Bounds on the addition energy of an open chain of 9 sites in the Hubbard model

The nine sites have one orbital each, and the eight bonds are 1–2–…–9. The Hamiltonian is H = −t Σ hᵢⱼ + U Σ nᵢ↑nᵢ↓, where hᵢⱼ = Σσ (c†ᵢσ cⱼσ + h.c.) hops along a bond. Here t = 1 and U = 12, so energies are in units of t.

E(N) is the lowest energy of this finite lattice model with N electrons and any spin. We bound Δ = E(9) + E(7) − 2E(8).

Bounds are rounded outwards (lower ones down, upper ones up). Differences and percentages come from the printed numbers.

The one-electron levels are ±1.902, ±1.618, ±1.176, ±0.618 and 0, so eight free electrons close a shell below a gap of 0.618. Site by site, the frontier orbitals are (0.43, 0.26, −0.26, −0.43, 0, 0.43, 0.26, −0.26, −0.43) at −0.618 and (0.45, 0, −0.45, 0, 0.45, 0, −0.45, 0, 0.45) at 0.

energy | N = 7 | N = 8 | N = 9 | second difference
free electrons | −10.010 | −10.628 | −10.628 | 0.618
least interaction energy | 0 | 0 | 0 | 0
best determinant found (upper bounds) | −3.600 | −2.452 | −1.325 | −0.021
Lanczos vector (upper bounds) | −4.775 | −3.521 | −1.862 | 0.405

The Lanczos vectors have spins 1/2, 0 and 1/2. To prove Δ > 0, lower bounds on E(7) and E(9) must add up to more than 2×(−3.521) = −7.042. For each N we minimize ⟨H⟩ over moments for which ⟨A†B⟩ is a positive semidefinite matrix and ⟨A†(Σnᵢ − N)⟩ = 0, averaging over the symmetry (1↔9, 2↔8, 3↔7, 4↔6), and verify the dual solution in interval arithmetic. For N = 7 and 9 every multiplet has a member with total Sᶻ = ½, so that is fixed too. Rung 0 draws A and B from 1, cᵢσ, nᵢ, nᵢ↑nᵢ↓, cᵢ↑cᵢ↓ and the spins Sᵢ, and each later rung adds a family, all together with adjoints, spin-rotated images and i ↔ j.

rung | added | most moments | seconds | E(7) ≥ | E(8) ≥ | E(9) ≥ | Δ ≥ | Δ ≤
0 | – | 263 | 0.1 | −10.010 | −10.628 | −10.628 | −13.596 | 14.619
1 | nᵢ↓cᵢ↑ on the 9 sites | 375 | 0.2 | −6.626 | −5.012 | −2.367 | −1.951 | 3.387
2 | Sᶻᵢcⱼ↑ + S⁻ᵢcⱼ↓ on the 8 bonds | 723 | 0.5 | −5.399 | −4.194 | −2.089 | −0.446 | 1.751
3 | Sᶻᵢcₖ↑ + S⁻ᵢcₖ↓ on the 7 pairs i, k two bonds apart | 1207 | 1.5 | −5.276 | −4.009 | −1.959 | −0.193 | 1.381
4 | Sᶻᵢ(nⱼ↓ − ½)cⱼ↑ + S⁻ᵢ(nⱼ↑ − ½)cⱼ↓ on the 8 bonds | 1856 | 4.8 | −5.091 | −3.831 | −1.916 | 0.035 | 1.025
5 | nᵢcⱼ↑ on the 8 bonds | 2700 | 11 | −4.966 | −3.698 | −1.915 | 0.161 | 0.759
6 | c†ᵢσ cⱼσ′ and cᵢσ cⱼσ′ on the 8 bonds | 3128 | 15 | −4.939 | −3.624 | −1.910 | 0.193 | 0.611
7 | S⁺ᵢcⱼ↓ on the 8 bonds | 4147 | 38 | −4.934 | −3.624 | −1.908 | 0.200 | 0.611

Rung 4 is the first to prove Δ > 0. By the last, eight electrons are favoured over both 7 and 9 for every chemical potential between −3.521 + 4.934 = 1.413 and −1.908 + 3.521 = 1.613. Rung 4 shows that the determinants' −0.021 is too low. The last brackets on the three energies are 0.159, 0.103 and 0.046 wide, which makes that on Δ 0.411 wide, or 101% of the trial states' |Δ|.

Rung 5 gives these bounds when it is told less about the sector.

rung 5 with | E(7) ≥ | E(8) ≥ | E(9) ≥ | Δ ≥ | Δ ≤
no condition on Sᶻ | −4.992 | −3.698 | −1.925 | 0.125 | 0.759
only ⟨Σnᵢ⟩ = N | −4.992 | −3.698 | −1.925 | 0.125 | 0.759

These are some of the last rung's uncertified moments, with the symmetry-averaged trial states' in brackets.

moment | N = 7 | N = 8 | N = 9
⟨n₁⟩ | 0.860 (0.874) | 0.963 (0.968) | 1.000 (1.000)
⟨n₂⟩ | 0.760 (0.765) | 0.921 (0.929) | 1.000 (1.000)
⟨n₃⟩ | 0.722 (0.703) | 0.863 (0.862) | 1.000 (1.000)
⟨n₄⟩ | 0.763 (0.761) | 0.843 (0.838) | 1.000 (1.000)
⟨n₅⟩ | 0.790 (0.794) | 0.819 (0.804) | 1.000 (1.000)
Σ⟨nᵢ↑nᵢ↓⟩ | 0.097 (0.097) | 0.135 (0.127) | 0.150 (0.147)

Around other electron numbers, rung 4 gives:

N | E(N) ≥ | E(N) ≤ | Δ ≥ | trial Δ | Δ ≤
4 | −5.745 | −5.604 | – | – | –
5 | −6.050 | −5.856 | 0.095 | 0.501 | 0.889
6 | −5.872 | −5.607 | 0.073 | 0.583 | 1.113
7 | −5.091 | −4.775 | −0.153 | 0.422 | 1.054
8 | −3.831 | −3.521 | 0.035 | 0.405 | 1.025
9 | −1.916 | −1.862 | 8.062 | 8.682 | 8.790
10 | 8.169 | 8.479 | 0.035 | 0.405 | 1.025
11 | 18.909 | 19.225 | −0.153 | 0.422 | 1.054
12 | 30.128 | 30.393 | – | – | –